Eight impenetrable particles of unequal masses

Point particles of masses 3, 4, 4, 4, 3, 3, 4 and 4 keep that order in a hard box of length 1. H = −Σ(1/mᵢ)∂ᵢ², and ψ vanishes at every contact, so this is a billiard in an 8-simplex. Bound its ground energy E, in units of π².

Bounds are rounded outwards (lower ones down, upper ones up). Percentages come from the printed bounds.

Equal masses m are free fermions with E = 204/m, and adding mass lowers E, so 51 ≤ E ≤ 68.

Let s₀, …, s₈ be the gaps. Their product φ is positive, and its local energy Hφ/φ, whose minimum is a lower bound (Barta), is 2/(3s₀s₁) + 1/(2s₁s₂) + 1/(2s₂s₃) + 1/(2s₃s₄) + 2/(3s₄s₅) + 2/(3s₅s₆) + 1/(2s₆s₇) + 1/(2s₇s₈). Apply AM–GM with the weights (8, 5, 6, 5, 6, 6, 5, 7)/48. The resulting monomial is least at s = (8, 13, 11, 11, 11, 12, 11, 12, 7)/96, so π²E ≥ 8×48³/(7⁷·8⁸·11⁴⁴·12²⁴·13¹³·18¹²·20¹⁵·24¹⁴·28⁷)^(1/48), or E ≥ 35.38.

Dropping the kinetic energy of every (k + 1)-th particle turns it into a wall that may stand anywhere. A block between walls costs e/length², and by Hölder the blocks together cost at least (Σ∛e)³. Unequal blocks are triangles and tetrahedra, certified by finite elements. Their e and all cube roots are rounded down.

k | frozen particles | blocks' masses and e | cost
1 | 1, 3, 5, 7 | (4) 1/4; (4) 1/4; (3) 1/3; (4) 1/4 | (0.629 + 0.629 + 0.693 + 0.629)³ ≥ 17.17
1 | 2, 4, 6, 8 | (3) 1/3; (4) 1/4; (3) 1/3; (4) 1/4 | (0.693 + 0.629 + 0.693 + 0.629)³ ≥ 18.48
2 | 1, 4, 7 | (4, 4) 5/4; (3, 3) 5/3; (4) 1/4 | (1.077 + 1.185 + 0.629)³ ≥ 24.16
2 | 2, 5, 8 | (3) 1/3; (4, 4) 5/4; (3, 4) 1.450 | (0.693 + 1.077 + 1.131)³ ≥ 24.41
2 | 3, 6 | (3, 4) 1.450; (4, 3) 1.450; (4, 4) 5/4 | (1.131 + 1.131 + 1.077)³ ≥ 37.22
3 | 1, 5 | (4, 4, 4) 7/2; (3, 4, 4) 3.888 | (1.518 + 1.572)³ ≥ 29.50
3 | 2, 6 | (3) 1/3; (4, 4, 3) 3.888; (4, 4) 5/4 | (0.693 + 1.572 + 1.077)³ ≥ 37.32
3 | 3, 7 | (3, 4) 1.450; (4, 3, 3) 4.237; (4) 1/4 | (1.131 + 1.618 + 0.629)³ ≥ 38.54
3 | 4, 8 | (3, 4, 4) 3.888; (3, 3, 4) 4.237 | (1.572 + 1.618)³ ≥ 32.46

Each particle moves in k of its k + 1 rows, so E ≥ 17.17 + 18.48 ≥ 35.65, E ≥ (24.16 + 24.41 + 37.22)/2 ≥ 42.89 and E ≥ (29.50 + 37.32 + 38.54 + 32.46)/3 ≥ 45.94. From above, try Πsᵃ, with a power a for each gap.

gap | adjacent Σ1/m | a | Σ(1/m)/(2a − 1) | mean s
s₀ | 1/3 | 5/4 | 2/9 | 3.5/35 = 0.100
s₁ | 1/3 + 1/4 = 7/12 | 3/2 | 7/24 | 4/35 = 0.114
s₂ | 1/4 + 1/4 = 1/2 | 3/2 | 1/4 | 4/35 = 0.114
s₃ | 1/4 + 1/4 = 1/2 | 3/2 | 1/4 | 4/35 = 0.114
s₄ | 1/4 + 1/3 = 7/12 | 3/2 | 7/24 | 4/35 = 0.114
s₅ | 1/3 + 1/3 = 2/3 | 3/2 | 1/3 | 4/35 = 0.114
s₆ | 1/3 + 1/4 = 7/12 | 3/2 | 7/24 | 4/35 = 0.114
s₇ | 1/4 + 1/4 = 1/2 | 3/2 | 1/4 | 4/35 = 0.114
s₈ | 1/4 | 5/4 | 1/6 | 3.5/35 = 0.100

With Σ(2a + 1) = 35 and the fourth column's sum, Dirichlet's integral gives π²E ≤ 34×33×(169/72)/4. A polynomial factor improves on it:

degree | terms | E ≤ | excess over 51.00 | time
0 | 1 | 66.71 | 31% | 4 ms
1 | 9 | 66.04 | 29% | 5 ms
2 | 45 | 61.54 | 21% | 7 ms
3 | 165 | 60.39 | 18% | 30 ms

So 51.00 ≤ E ≤ 60.39, where the lower bound is the equal-mass one, which no later step beats. The last trial state has the mean gaps (0.096, 0.117, 0.112, 0.113, 0.119, 0.124, 0.118, 0.112, 0.089).